The equation of state of the spinless t–V model on the frustrated diamond chain

Spinless fermions move on an infinite one-dimensional lattice with sites A, B and C in each cell. Each cell's bonds, with the far end's cell offset in brackets, are of two types:
  α (sides): A–B, A–C, B–A(1), C–A(1), with t = 1, V = 1
  β (short diagonals): B–C, with t = 0.8, V = 0.8
Coordination numbers are 4 for A, and 3 for B and C.

  H = Σ_bonds [−t T_ij + V n_i n_j],

with T_ij = c†_i c_j + h.c. and n_i = c†_i c_i. Let e(n) be the ground-state energy per site at n fermions per site. What do bounds on it prove about the chemical potential, the charge gap at n = 1/3 and phase separation?

Bounds are rounded outwards (lower ones down, upper ones up), the lines' intercepts down and trial values Φ up; a tiny safety margin can shift even round values. Percentages come from the printed numbers.

Lower bounds come from Anderson's argument. In a symmetry-averaged state equivalent terms have equal means, so one cell of H − μ Σ n_i has the same mean as any cluster operator h with the same total coefficient for each type of term. That mean is at least the lowest level of h over all particle numbers. The equivalent sites are B ~ C. The coefficients are optimized on the sites A0 B0 C0 A1 B1 C1, and then on A0 B0 C0 A1 B1 C1 A2 B2 C2 A3 B3 C3 A4, there with T_ij and n_i n_j allowed on further pairs, in 3 s a point. Sites are named by position, so B1 is site B of cell 1. Upper bounds are from matrix-product states of bond dimension up to 56. The gap between the two is given relative to the energy that the upper bound gains over uncorrelated sites, filled at random.

At n = 1/3, with sites numbered from 1 as listed, the coefficients on six sites, at μ = 0, round to
  h = −0.53(T_12 + T_13)/2 − 2.1(T_24 + T_34)/2 − 1.37(T_45 + T_46)/2 − 0.64 T_23 − 0.16 T_56 + 1.03(n_1 n_2 + n_1 n_3)/2 + 1.54(n_2 n_4 + n_3 n_4)/2 + 1.43(n_4 n_5 + n_4 n_6)/2 + 0.4 n_2 n_3 + 0.4 n_5 n_6 − 0.13 n_1 + 0.13 n_4 − 0.12(n_2 + n_3)/2 + 0.12(n_5 + n_6)/2.
With 0, 1, 2, … fermions the lowest levels are about 0.00, −2.06, −2.216, −1.76, −0.95, 0.68, 4.80. The proved minimum gives e ≥ −2.2156/3 ≥ −0.7386.

The table's other lower bounds, including all those on 13 sites, come from separate certificates that are not shown. Unless stated otherwise, what follows uses the better lower bound in each row. Each certificate holds at every density, as a line of slope μ below e(n).
n | lower bound, 6 sites | lower bound, 13 sites | upper bound | uncorrelated sites | gap | the better bound's line
1/9 | −0.3619 | −0.3511 | −0.3465 | 0.0198 | 1.3% | −0.031 − 2.881n
1/6 | −0.5428 | −0.4984 | −0.4899 | 0.0444 | 1.6% | −0.1224 − 2.256n
1/3 | −0.7386 | −0.6796 | −0.6758 | 0.1778 | 0.45% | −0.903 + 0.67n
4/9 | −0.5292 | −0.4921 | −0.4741 | 0.3160 | 2.3% | −1.3726 + 1.981n
1/2 | −0.4186 | −0.3821 | −0.3626 | 0.4000 | 2.6% | −1.3741 + 1.984n
2/3 | −0.0845 | −0.0502 | −0.0496 | 0.7111 | 0.079% | −1.5422 + 2.238n
7/9 | 0.3483 | 0.3758 | 0.3835 | 0.9679 | 1.3% | −3.0208 + 4.367n
5/6 | 0.5999 | 0.6431 | 0.6495 | 1.1111 | 1.4% | −3.6044 + 5.097n
8/9 | 0.9333 | 0.9438 | 0.9478 | 1.2642 | 1.3% | −4.0882 + 5.661n
Exactly, e(0) = 0 and e(1) = 1.6.

Since e is convex, its slopes on either side of n lie between those of any chords to a lower and a higher density. The best chords give:
  n = 1/9: μ ≥ (−0.3511 − 0)/(1/9) ≥ −3.16 and μ ≤ (−0.4899 + 0.3511)/(1/18) ≤ −2.49
  n = 1/6: μ ≥ (−0.4984 + 0.3465)/(1/18) ≥ −2.74 and μ ≤ (−0.6758 + 0.4984)/(1/6) ≤ −1.06
  n = 1/3: μ ≥ (−0.6796 + 0.4899)/(1/6) ≥ −1.14 and μ ≤ (−0.4741 + 0.6796)/(1/9) ≤ 1.85
  n = 4/9: μ ≥ (−0.4921 + 0.6758)/(1/9) ≥ 1.65 and μ ≤ (−0.0496 + 0.4921)/(2/9) ≤ 2.00
  n = 1/2: μ ≥ (−0.3821 + 0.6758)/(1/6) ≥ 1.76 and μ ≤ (−0.0496 + 0.3821)/(1/6) ≤ 2.00
  n = 2/3: μ ≥ (−0.0502 + 0.4741)/(2/9) ≥ 1.90 and μ ≤ (0.3835 + 0.0502)/(1/9) ≤ 3.91
  n = 7/9: μ ≥ (0.3758 + 0.0496)/(1/9) ≥ 3.82 and μ ≤ (0.6495 − 0.3758)/(1/18) ≤ 4.93
  n = 5/6: μ ≥ (0.6431 − 0.3835)/(1/18) ≥ 4.67 and μ ≤ (0.9478 − 0.6431)/(1/18) ≤ 5.49
  n = 8/9: μ ≥ (0.9438 − 0.6495)/(1/18) ≥ 5.29 and μ ≤ (1.6 − 0.9438)/(1/9) ≤ 5.91
The charge gap at n = 1/3, the jump of the slope, is at most 1.85 + 1.14 = 2.99. Chords cannot show that it is positive.

If two densities coexist, e is linear between them. That rules out these pairs, and any that enclose them:
  0 and 1/6: mixed with weights 1/3 and 2/3, they have energy at least −0.3323, but e(1/9) ≤ −0.3465;
  1/9 and 1/3: mixed with weights 3/4 and 1/4, they have energy at least −0.4333, but e(1/6) ≤ −0.4899;
  1/6 and 4/9: mixed with weights 2/5 and 3/5, they have energy at least −0.4947, but e(1/3) ≤ −0.6758;
  1/3 and 2/3: mixed with weights 2/3 and 1/3, they have energy at least −0.4698, but e(4/9) ≤ −0.4741;
  1/2 and 7/9: mixed with weights 2/5 and 3/5, they have energy at least 0.0726, but e(2/3) ≤ −0.0496;
  2/3 and 5/6: mixed with weights 1/3 and 2/3, they have energy at least 0.4120, but e(7/9) ≤ 0.3835;
  7/9 and 8/9: mixed with weights 1/2 and 1/2, they have energy at least 0.6598, but e(5/6) ≤ 0.6495;
  5/6 and 1: mixed with weights 2/3 and 1/3, they have energy at least 0.9620, but e(8/9) ≤ 0.9478.

At a given μ the density minimizes e − μn. A line a + sn and a trial value Φ of e − μn then require a + (s − μ)n ≤ Φ.
  At μ = −1 the state with n = 1/3 reaches −0.3424, so n ≥ (−0.3424 + 0.1224)/(−2.256 + 1) ≥ 0.17 and n ≤ (−0.3424 + 0.9030)/(0.67 + 1) ≤ 0.34.
  At μ = 0.5 the state with n = 1/3 reaches −0.8424, so n ≥ (−0.8424 + 0.1224)/(−2.256 − 0.5) ≥ 0.26 and n ≤ (−0.8424 + 0.9030)/(0.67 − 0.5) ≤ 0.36.
  At μ = 2 the state with n = 2/3 reaches −1.3829, so n ≥ (−1.3829 + 1.3741)/(1.984 − 2) ≥ 0.55 and n ≤ (−1.3829 + 1.5422)/(2.238 − 2) ≤ 0.67.
  At μ = 4 the state with n = 7/9 reaches −2.7276, so n ≥ (−2.7276 + 1.5422)/(2.238 − 4) ≥ 0.67 and n ≤ (−2.7276 + 3.0208)/(4.367 − 4) ≤ 0.80.